An infinite flat honeycomb sheet of PbSn, with a cell of 8.9 bohr and model ions

The sheet has two axes of 8.9 bohr at 120°, and each cell holds Pb at (1/3, 2/3, 0) and Sn at (2/3, 1/3, 0), given as two fractions of those axes and a height z in bohr. The atoms are clamped model ions, with Z = 4, r_c = 1.15 for Pb, and Z = 4, r_c = 1.1 for Sn. They repel as point charges, and attract an electron by −Z[erf(2r/r_c + 2) + erf(2r/r_c − 2)]/2r. Electrons, N = 8 per cell, move in all of three-dimensional space with kinetic energy p²/2 and repulsion 1/r (atomic units). Bound the ground-state energy per cell, e, in the limit of large periodic supercells.

Bounds are rounded outwards (lower ones down, upper ones up). Gaps and percentages come from the printed numbers.

From below. Replace the repulsion by erf(r/s)/r with s = 2.1, which is smaller and has a positive Fourier transform. Its energy then lies above its tangent at any reference charge (Onsager). Neutralize each ion by Gaussian clouds ∝ exp(−r²/w²), with the charges Pb 2.2 (w = 2.3) + 1.8 (w = 2.4); Sn 4 (w = 2.2). The electrons become independent, and a cloud of charge q adds q erf(r/√(w² + s²))/r to its ion's potential, which makes it short-ranged:

r | 0.6 | 1 | 3 | 4 | 6
Pb | 0.83 | −0.037 | −0.24 | −0.072 | −0.0047
Sn | 0.80 | −0.16 | −0.22 | −0.063 | −0.0035

The constants per cell are −N/(s√π) = −2.149 for the electrons' self-energy, −4.705 for the clouds', and 0.558 from the leftover repulsions Σqq′ erfc(d/√(w² + w′² + s²))/d between sites at distance d. They come from these pairs, at unrounded d:

pair | d | number per cell | energy
Pb–Sn | 5.138 | 3 | 0.546
Pb–Pb | 8.900 | 3 | 0.007
Sn–Sn | 8.900 | 3 | 0.004
others | – | – | 0.0007

Neumann walls can only lower the levels, so cut space at a centred slab of thickness 12. Outside it the potential exceeds −0.0083, so nothing there lies below the Fermi level, −0.0934. Each screened ion's potential is negative from the walls on, so adding its mirror images lowers the potential inside and makes it periodic. Those bands are certified with 1229 cosine and plane waves, where a Schur complement for the others costs 0.0015, and on 100 k-points, where concavity in k costs 0.0089. With both allowances they sum to at least −2.088, and the occupied ones, with all but the farthest waves' part of that complement, are:

band | parity | near k = 0 | sampled range | electrons | energy
1 | even in z | −0.444 | −0.444 to −0.381 | 2 | −0.821
2 | even in z | −0.171 | −0.352 to −0.171 | 2 | −0.607
3 | even in z | −0.171 | −0.231 to −0.171 | 2 | −0.406
4 | even in z | −0.160 | −0.160 to 0.008 | 0.24 | −0.027
5 | odd in z | −0.154 | −0.154 to −0.087 | 1.76 | −0.217
The energies total −2.078. Concavity, the farthest waves and rounding take off another 0.010.

From above. Take Bloch orbitals that vanish on the walls (1120 waves, periodic parts frozen around each of 25 k-points). Confining the electric field to the slab can only raise its energy (Thomson), which bounds the electrostatics by an Ewald sum over mirror images, whose cores only repel. The freezing damps exchange at separation r by no more than a factor 1 − (r/21)², and what lies beyond is negative and dropped.

trial state | kinetic | ions and Hartree ≤ | exchange ≤ | e ≤ | time
unpolarized | 2.159 | −7.129 | −1.700 | −6.67 | 4 s

The lower bound depends on the clouds as follows, each with its own s. The sums list the three constants in the order above, and gaps are relative to the trial state's exchange energy.

clouds | s | constants + bands | e ≥ | gap to −6.67, over 1.700 | time
points (w = 0) | 2.9 | −1.556 − 6.226 + 0.114 − 1.514 | −9.19 | 148% | 2 s
Pb 4 (w = 2.3); Sn 4 (w = 2.2) | 2.1 | −2.149 − 4.736 + 0.541 − 2.038 | −8.39 | 101% | 2 s
Pb 2.2 (w = 2.3) + 1.8 (w = 2.4); Sn 4 (w = 2.2) | 2.1 | −2.149 − 4.705 + 0.558 − 2.088 | −8.39 | 101% | 2 s

At fixed clouds, s trades two losses, measured here in the best trial state: the dropped repulsion erfc(r/s)/r, mirror images included, and the energy of the density's fluctuations about its mean.

s | dropped repulsion | fluctuations | constants + bands | e ≥
0.95 | 0.149 | 3.18 | −4.751 − 5.392 + 0.285 − 0.454 | −10.32
1.5 | 0.379 | 1.58 | −3.009 − 5.094 + 0.384 − 1.011 | −8.73
2.1 | 0.752 | 0.890 | −2.149 − 4.705 + 0.558 − 2.088 | −8.39
2.6 | 1.15 | 0.602 | −1.736 − 4.368 + 0.764 − 3.194 | −8.54
3.2 | 1.71 | 0.406 | −1.410 − 3.981 + 1.087 − 4.681 | −8.99

The walls can also be moved in. The spreads are the electrons' uncertified rms z.

slab | potential outside ≥ | e ≥ (Neumann) | spread | e ≤ (Dirichlet) | spread
7 | −0.26 | −8.84 | some at the floor | −6.30 | 1.28
10 | −0.037 | −8.41 | 1.67 | −6.63 | 1.59
12 | −0.0083 | −8.39 | 1.65 | −6.67 | 1.65

So −8.39 ≤ e ≤ −6.67, a gap of 0.215 per electron. Per cell it is 101% of the trial exchange energy and 26% of the upper bound's size. Narrowing the slab to 7 costs 0.45 below and 0.37 above, and there the proved floor outside, which is not sharp, limits the Fermi level. At s = 2.1 the two losses make up 43.7% and 51.7% of the gap, and the band sum's allowances 0.6%, which leaves 4.0% for the rest.